Temple and Schur bounds for Fe₃ as a sulfide-bridged triangle

Sites 1, 3 are Fe²⁺ (s = 2); site 2 is Fe³⁺ (s = 5/2). H = Σ J Sᵢ·Sⱼ over 3 bonds (model values, cm⁻¹):
J = 180 on 1–2
J = 170 on 1–3
J = 100 on 2–3
Bound E(S), the lowest energy of total spin S, and find the ground state's spin.

Bounds are rounded outwards (lower ones down, upper ones up), and the squared elements w and the terms of Schur's sum are rounded up. Errors and differences come from the printed numbers.

With S(…) summing spins, H is H₀ = 100 S₂·S₃ + 180 S₁·S(2,3) plus V = −10 S₁·S₃. If S(2,3) has spin a, H₀ has Kambe's levels ε = −40 a(a+1) + 90 S(S+1) − 1277.5. Also −10 S₁·S₃ ≥ −10×2×2 = −40.

By Weyl, a sector's nth level is at least its nth ε − 40; ρ is this bound for n = 2. Its first Kambe state has ⟨H⟩ = η ≥ E, where each bond of V adds J × projection factors × the dot product of the groups it joins. V's squared elements w to other states follow from 6j symbols, and only nonzero ones are listed. Temple gives E ≥ η − Σw/(ρ − η) if η < ρ. The Schur complement gives E ≥ L if L < ρ and Σ w/(ε − 40 − L) ≤ η − L.

S = 3/2, 4 multiplets: a = 7/2 at ε = −1570, 5/2 at −1290, 3/2 at −1090, 1/2 at −970.
  η = −1570 − 10×(26/63)×(−9) = −10730/7, between −1532.85715 and −1532.85714, and ρ = −1330.
  To a = 5/2 at −1290: w = 10²×108/49 < 220.41
  Temple: E ≥ −1532.85715 − 220.41/202.85714 ≥ −1533.944.
  Schur: L = −1533.938 works, as 220.41/203.938 ≤ 1.08077 ≤ 1.08085.

S = 1/2, 2 multiplets: a = 5/2 at ε = −1560, 3/2 at −1360.
  η = −1560 − 10×(12/35)×(−7) = −1536, and ρ = −1400.
  To a = 3/2 at −1360: w = 10²×36/25 = 144
  Temple: E ≥ −1536 − 144/136 ≥ −1537.059.
  Schur: L = −1537.051 works, as 144/137.051 ≤ 1.0508 ≤ 1.051.

Diagonalization certifies −1533.70024 ≤ E(3/2) ≤ −1533.70023. Errors from that upper end, relative to η − E ≈ −1532.85714 + 1533.70023 = 0.84309, with Schur and Ritz keeping the lowest Kambe states exactly:
  Weyl: ≥ −1610 (9050%)
  Temple: ≥ −1533.944 (29%)
  1 state: ≥ −1533.938 (28%), ≤ −1532.85714 (100%)
  2 states: ≥ −1533.70062 (0.046%), ≤ −1533.6966 (0.43%)
  3 states: ≥ −1533.70024 (<0.01%), ≤ −1533.70022 (<0.01%)
With the true second level, about −1273.03, in place of ρ, Temple's formula would give −1532.85714 − 220.41/259.82714 ≈ −1533.7054, an error of 0.61%.

For other spins Weyl gives E(5/2) ≥ −1520 from a = 9/2, E(7/2) ≥ −890 from a = 9/2, E(9/2) ≥ −80 from a = 9/2, and no less for the rest. So S = 1/2 is lowest, by between −1533.70024 + 1536 = 2.29976 and −1533.70023 + 1537.051 = 3.35077 cm⁻¹.